Keeping one direction of a positive remainder for a quadratic-plus-quartic potential in three dimensions

(a) A particle in three dimensions has H = −∇² + V with V = r⁴/4 + 2r² (ħ²/2m = 1). E₀ is its lowest energy with angular momentum ℓ = 3. Compare V with a solvable potential, then improve that bound by the Cauchy–Schwarz inequality.
(b) As in (a), with V = 4r⁴ + 2r².

Bounds are rounded outwards (lower ones down, upper ones up). Percentages come from the rounded numbers as printed.

(a) Writing ψ = r³Yf(r), with Y a spherical harmonic, makes f a radial function in 9 dimensions, with ∇²f = f″ + 8f′/r and weight r⁸.

With the harmonic potential V₀ = 4r², H₀ has levels eₙ = 2(4n + 9). It has φ = e^(−r²) at energy e₀ = 18 and a gap Δ = 8 above it. The remainder P = V − V₀ + 4 is nonnegative,
  V − V₀ + 4 = r⁴/4 − 2r² + 4 = (1/4)(r² − 4)² ≥ 0
and dropping it gives E₀ ≥ 18 − 4 = 14.

Keep instead P ≥ |Pφ⟩⟨Pφ|/⟨P⟩ and H₀ ≥ e₀ + Δ(1 − |φ⟩⟨φ|). Their sum exceeds e₀ by at least the lower eigenvalue δ of a 2 × 2 matrix on the span of φ and Pφ, with trace Δ + ⟨P²⟩/⟨P⟩ and determinant Δ⟨P⟩. Averaging over the normalized φ², ⟨rⁿ⁺²⟩/⟨rⁿ⟩ = (n + 9)/4, so ⟨r²⟩ = 9/4, ⟨r⁴⟩ = 99/16, ⟨r⁶⟩ = 1287/64 and ⟨r⁸⟩ = 19305/256. Then
  ⟨P⟩ = ⟨r⁴/4 − 2r² + 4⟩ = 99/64 − 9/2 + 4 = 67/64
  ⟨P²⟩ = ⟨r⁸/16 − r⁶ + 6r⁴ − 16r² + 16⟩ = 19305/4096 − 1287/64 + 297/8 − 36 + 16 = 7081/4096
  trace = 8 + (7081/4096)/(67/64) = 41385/4288 and determinant = 67/8
so E₀ ≥ 14 + δ = 14 + 41385/8576 − √((41385/8576)² − 67/8) > 14.9640. From above, φ itself gives E₀ ≤ 14 + 67/64 = 963/64 < 15.0469.

Take f = (1 + r²/2)φ with φ = e^(−9r²/8), so that f′/φ = −9r³/8 − 5r/4. Averaging over the normalized φ², ⟨rⁿ⁺²⟩/⟨rⁿ⟩ = 2(n + 9)/9, so ⟨r²⟩ = 2, ⟨r⁴⟩ = 44/9, ⟨r⁶⟩ = 1144/81 and ⟨r⁸⟩ = 11440/243. Then
  norm = ⟨r⁴/4 + r² + 1⟩ = 11/9 + 2 + 1 = 38/9
  kinetic = ⟨81r⁶/64 + 45r⁴/16 + 25r²/16⟩ = 143/8 + 55/4 + 25/8 = 139/4
  potential = ⟨r⁸/16 + 3r⁶/4 + 9r⁴/4 + 2r²⟩ = 715/243 + 286/27 + 11 + 4 = 6934/243
and E₀ ≤ (139/4 + 6934/243)/(38/9) = 61513/4104 < 14.9886.

So 14.9640 ≤ E₀ ≤ 14.9886, a gap of 0.16% of the height above the bottom of the well. Numerically (uncertified) E₀ ≈ 14.98209. On the same scale the lower bounds 14.0000 and 14.9640 miss it by 6.6% and 0.12%, and the upper bounds 15.0469 and 14.9886 by 0.43% and 0.043%. The projection recovers 98% of what dropping P lost.

(b) With the harmonic potential V₀ = 16r², H₀ has levels eₙ = 4(4n + 9). It has φ = e^(−2r²) at energy e₀ = 36 and a gap Δ = 16 above it. The remainder P = V − V₀ + 49/4 is nonnegative,
  V − V₀ + 49/4 = 4r⁴ − 14r² + 49/4 = 4(r² − 7/4)² ≥ 0
and dropping it gives E₀ ≥ 36 − 49/4 = 95/4.

Averaging over the normalized φ², ⟨rⁿ⁺²⟩/⟨rⁿ⟩ = (n + 9)/8, so ⟨r²⟩ = 9/8, ⟨r⁴⟩ = 99/64, ⟨r⁶⟩ = 1287/512 and ⟨r⁸⟩ = 19305/4096. Then
  ⟨P⟩ = ⟨4r⁴ − 14r² + 49/4⟩ = 99/16 − 63/4 + 49/4 = 43/16
  ⟨P²⟩ = ⟨16r⁸ − 112r⁶ + 294r⁴ − 343r² + 2401/16⟩ = 19305/256 − 9009/32 + 14553/32 − 3087/8 + 2401/16 = 3289/256
  trace = 16 + (3289/256)/(43/16) = 14297/688 and determinant = 43
so E₀ ≥ 95/4 + δ = 95/4 + 14297/1376 − √((14297/1376)² − 43) > 26.080. From above, φ itself gives E₀ ≤ 95/4 + 43/16 = 423/16 < 26.438.

Take f = (1 + r²)φ with φ = e^(−9r²/4), so that f′/φ = −9r³/2 − 5r/2. Averaging over the normalized φ², ⟨rⁿ⁺²⟩/⟨rⁿ⟩ = (n + 9)/9, so ⟨r²⟩ = 1, ⟨r⁴⟩ = 11/9, ⟨r⁶⟩ = 143/81 and ⟨r⁸⟩ = 715/243. Then
  norm = ⟨r⁴ + 2r² + 1⟩ = 11/9 + 2 + 1 = 38/9
  kinetic = ⟨81r⁶/4 + 45r⁴/2 + 25r²/4⟩ = 143/4 + 55/2 + 25/4 = 139/2
  potential = ⟨4r⁸ + 10r⁶ + 8r⁴ + 2r²⟩ = 2860/243 + 1430/81 + 88/9 + 2 = 10012/243
and E₀ ≤ (139/2 + 10012/243)/(38/9) = 53801/2052 < 26.219.

So 26.080 ≤ E₀ ≤ 26.219, a gap of 0.53% of the height above the bottom of the well. Numerically (uncertified) E₀ ≈ 26.2022. On the same scale the lower bounds 23.750 and 26.080 miss it by 9.4% and 0.47%, and the upper bounds 26.438 and 26.219 by 0.90% and 0.064%. The projection recovers 95% of what dropping P lost.